Barta bounds for the 2pπ level of NH⁷⁺ at R = 0.5

An electron in ℝ³ has H = −½Δ − 7/r_A − 1/r_B in atomic units, with A and B fixed 0.5 apart. With ξ = (r_A+r_B)/0.5 and η = (r_B−r_A)/0.5, 2pπ is ρe^(iφ)f(ξ)g(η), in cylindrical ρ and φ, where f has no node and g has no node. We enclose its energy E without any integral.

Bounds are rounded outwards (lower ones down, upper ones up). Gaps come from the printed bounds.

The atomic ψ = ρe^(iφ)exp(−(7/2)r_A) has Hψ/ψ = −49/8 − 1/r_B, which has no floor. With both cusps, ρe^(iφ)exp(−(7/2)r_A − (1/2)r_B) has Hψ/ψ = −25/4 − (7/4)cos θ, where AB subtends θ at the electron, so −8 ≤ E ≤ −9/2.

For E = −8p², 2r_Ar_B(H−E) acts on fg as the sum of
X = −(ξ²−1)∂² − 4ξ∂ + p²(ξ²−1) − 4ξ and Y = −(1−η²)∂² + 4η∂ + p²(1−η²) − 3η.
X's lowest eigenvalue α and Y's lowest β grow with p and cancel at 2pπ, so α + β ≥ 0 at some p proves E ≥ −8p². By Barta's inequality they lie within the ranges of Xf/f and Yg/g for positive trial functions.

From below, take p = 0.971, t = (ξ−1)/(ξ+1) in [0,1), and f = (ξ+1)^(0.06) e^(−0.971ξ)h(t). Then Xf/f has the term (1.942×2.06 − 4)ξ ≥ 0.00052, and the rest is −0.2365 − 0.0636t − [t(1−t)²h″ + (2 − 5.764t − 0.12t²)h′]/h. Put h = exp(∫v dt) with v = 0.01. That makes the rest
−0.2565 − 0.0061t + 0.0014t² − 0.0001t³,
which runs from −0.2565 at t = 0 to −0.2613 at 1. Adding the ξ term's 0.00052, α ≥ −0.261.
Put g = exp(∫v dη) with v = 0.76 + 0.08η. Then Yg/g = 0.9428 − 3η − 0.9428η² − (1−η²)(0.6576 + 0.1216η + 0.0064η²) + 4η(0.76 + 0.08η)
= 0.2852 − 0.0816η + 0.0284η² + 0.1216η³ + 0.0064η⁴,
whose turning and end values are 0.2800 at η = −1, 0.3191 at −0.57, 0.2651 at 0.40 and 0.3600 at 1. So β ≥ 0.265, α + β ≥ 0.004, and E ≥ −8(0.971)² ≥ −7.543. Here and below, coefficients are shown rounded, but each step and value uses the exact ones.

From above, take p = 0.966, and f = (ξ+1)^(0.07) e^(−0.966ξ)h(t). Then Xf/f has the term (1.932×2.07 − 4)ξ ≤ −0.00076, and the rest is −0.2752 − 0.0749t − [t(1−t)²h″ + (2 − 5.724t − 0.14t²)h′]/h. Put h = exp(∫v dt) with v = 0.01. That makes the rest
−0.2952 − 0.0178t + 0.0016t² − 0.0001t³,
which runs from −0.2952 at t = 0 to −0.3115 at 1. Adding the ξ term's −0.00076, α ≤ −0.296.
Put g = exp(∫v dη) with v = 0.77 + 0.05η. Then Yg/g = 0.9332 − 3η − 0.9332η² − (1−η²)(0.6429 + 0.077η + 0.0025η²) + 4η(0.77 + 0.05η)
= 0.2903 + 0.003η − 0.0928η² + 0.077η³ + 0.0025η⁴,
whose turning and end values are 0.1200 at η = −1, 0.2903 at 0.02, 0.2736 at 0.76 and 0.2800 at 1. So β ≤ 0.291, α + β ≤ −0.005, and E ≤ −8(0.966)² ≤ −7.465.

At p = 0.971, α's floor −0.261 becomes −0.300 without the coefficient 0.01. At p = 0.971, β's floor 0.265 becomes −2.68 without the coefficient 0.76 and −0.04 without the coefficient 0.08. Without (ξ+1)^(0.06), Xf/f would fall like −0.116ξ and give no bound.

Tuning p and the polynomials in the two exponents, of the listed degrees in t and η, gives these bounds on E. It starts from a fit to the finite-difference results below. The slack is how far the floors lie under α and β at the true p.
degrees | lower | upper | gap/(−E) | slack under α, β | time
0, 0 | −16.7 | −3.8 | 172% | 0.05, 3 | 4 ms
0, 1 | −8.01 | −7.38 | 8.4% | 0.05, 0.3 | 30 ms
1, 2 | −7.528 | −7.486 | 0.56% | 4×10⁻⁵, 0.02 | 70 ms
1, 3 | −7.5044 | −7.4997 | 0.063% | 4×10⁻⁵, 0.002 | 70 ms
2, 4 | −7.50142 | −7.50121 | 0.0028% | <10⁻⁶, 7×10⁻⁵ | 80 ms
3, 6 | −7.5013092 | −7.5013062 | 4.0×10⁻⁵% | <10⁻⁶, <10⁻⁶ | 0.1 s

Finite differences, uncertified, give E ≈ −7.50131 and α = −β ≈ −0.2816. At degree 2, the best Yg/g touches its floor at −1.00 (weight 0.12) and 0.45 (weight 0.88), the weights being the Lagrange multipliers of the search for the highest floor. As a distribution these have ⟨η⟩ = 0.28 and ⟨η²⟩ = 0.30, against the true 0.29 and 0.25.